Is there a gap in a qutrit chain with the moves 02 ↔ 11 and 12 ↔ 21?

Each site of an infinite chain has the states |0⟩, |1⟩, |2⟩, and H = Σhᵢ, where hᵢ acts on 2 consecutive sites as P₁ + P₂ + P₃, with orthogonal projectors on
P₁: |02⟩ − 2|11⟩
P₂: 2|12⟩ − |21⟩
P₃: the span of |20⟩, |22⟩
Bound Δ, the infimum of the positive spectrum over all finite defects and domain walls between zero-energy states.

All bounds are rounded outwards (lower ones down, upper ones up). The percentage width comes from the printed bounds, as does the percentage after “at least”, which is rounded down.

The moves conserve the count N(1) + 2N(2). Up to period 3, the repeating patterns on which no term acts are 0, 01 and 001.

Upper bounds. H maps a finite defect in such patterns only to other shapes and positions of it, and any positive level among these is at least Δ. A search of hundreds of defects for low levels gave these examples:
- …000 2002 000…, …000 2011 000…, …000 11002 000… and …000 11011 000… form a closed class, which stays in place. On it 5H = [[12,−2,−2,0], [−2,10,0,−2], [−2,0,10,−2], [0,−2,−2,8]]. Here the lowest level is (10 − 2√5)/5 ≤ 1.106.
- …000 2 000… and …000 11 000… form a closed class, which stays in place. On it 5H = [[6,−2], [−2,4]]. Here the lowest level is (5 − √5)/5 ≤ 0.5528.
- …000 12 000…, …000 21 000…, …000 111 000… and …000 102 000… form a closed class, which stays in place. On it 5H = [[9,−2,0,0], [−2,2,−2,0], [0,−2,8,−2], [0,0,−2,6]]. Here the lowest level is (5 − √17)/5 ≤ 0.175379.

On 3 sites, h₁+h₂ splits the strings on which it acts into connected classes:
002 011: [[1,−2], [−2,4]]/5, eigenvalues 0, 1
012 021 102 111: [[4,−2,0,0], [−2,2,0,−2], [0,0,1,−2], [0,−2,−2,8]]/5, characteristic polynomial x(x − 1)(25x² − 50x + 8), eigenvalues 0, (5 − √17)/5, 1, (5 + √17)/5
020 110: [[6,−2], [−2,4]]/5, characteristic polynomial 5x² − 10x + 4, eigenvalues (5 − √5)/5, (5 + √5)/5
022 112 121 202 211: [[6,−2,0,0,0], [−2,8,−2,0,0], [0,−2,5,0,−2], [0,0,0,6,−2], [0,0,−2,−2,5]]/5, characteristic polynomial (x − 2)(625x⁴ − 2500x³ + 3525x² − 2050x + 404), eigenvalues 0.416, 0.863, 1.14, 1.58, …
120 210: [[9,−2], [−2,1]]/5, characteristic polynomial 5x² − 10x + 1, eigenvalues (5 − 2√5)/5, (5 + 2√5)/5
122 212 221: [[9,−2,0], [−2,5,−2], [0,−2,6]]/5, eigenvalues 3/5, 7/5, 2
200 (and 1 more with this spectrum): 1
220 (and 1 more with this spectrum): 2

A short certificate, checked exactly, is M = 0.43{h₁,h₂} + 0.47{h₂,h₃} + 0.1{h₃,h₄} + 0.4{h₁,h₃} + 0.6{h₂,h₄} + {h₁,h₄} + ΣᵢΣ_P aᵢ(P) Pᵢ ≥ 0, where h = ΣP:
projector | a₁, a₂, a₃, a₄ | 1 − Σa
P₁ | 0.13, 0.45, 0.28, 0.04 | 0.1
P₂ | 0.43, 0.43, 0.03, 0.01 | 0.1
P₃ | 0.01, 0.35, 0.45, 0.09 | 0.1
The anticommutators have total weight 1 at each distance up to 3, as in H², and farther terms commute and have products ≥ 0. So the translates of M add up to at most H² − 0.1H, and Δ ≥ 0.1.

Lower bounds. Let εₘ be the least nonzero level of m consecutive terms with open ends. Terms more than 1 apart commute, so their products are ≥ 0, and ‖h‖ ≤ 1. Squaring the block and adding its translates, as Knabe did, then gives Δ ≥ (mεₘ − 1)/(m − 1), which no length below makes positive. More flexibly, a semidefinite program makes Σᵢⱼhᵢhⱼ/(m − |i − j|) − γΣhᵢ/m + Y⊗1 − 1⊗Y ≥ 0 on the block, where Y acts on the excited states of m − 1 terms, within each class of strings that they connect. Over all translates Y cancels and only distant products are missing, so H² ≥ γH and Δ ≥ γ.
m | largest matrix | εₘ ≥ | in the class of | unknowns in Y | γ | seconds
2 | 5 | 0.1055 | 120 | 4 | fails (≈ −0.64) | 0.03
3 | 12 | 0.0879 | 0022 | 38 | 0.0893 | 0.2
4 | 30 | 0.0879 | 00022 | 242 | 0.175378 | 0.3
5 | 76 | 0.0879 | 000022 | – | not run | 0.09
6 | 196 | 0.0879 | 0000022 | – | not run | 0.2

What mattered at m = 4. Each version of that inequality is limited by a worst block state (uncertified), whose products at distance 0, 1, … add up to about the best γ, in units of its energy. With Y = 0 it has 50, 50, ≈0, ≈0% of its energy on successive terms (averaged over degenerate states), whereas Y forces equal shares.
version | % of its energy in the leading parts of h | products by distance | γ
Y = 0 | P₂: 50, P₃: 50 | 1.000, −1.193, ≈0, ≈0 | none
no products beyond distance 1 | P₁: 48, P₃: 31, P₂: 21 | 1.0000, −0.9954 | 0.00462
full | P₁: 38, P₃: 37, P₂: 25 | 1.000, −0.825, ≈0, ≈0 | 0.175378

So 0.175378 ≤ Δ ≤ 0.175379, a width of under 0.001% of the upper bound. The level ε₆ ≤ 0.0880, with ≈0, ≈0, ≈0, 20, 57, 23% of its energy on successive terms (averaged over its degenerate states), lies at least 49% below Δ: the ends put it inside the bulk gap.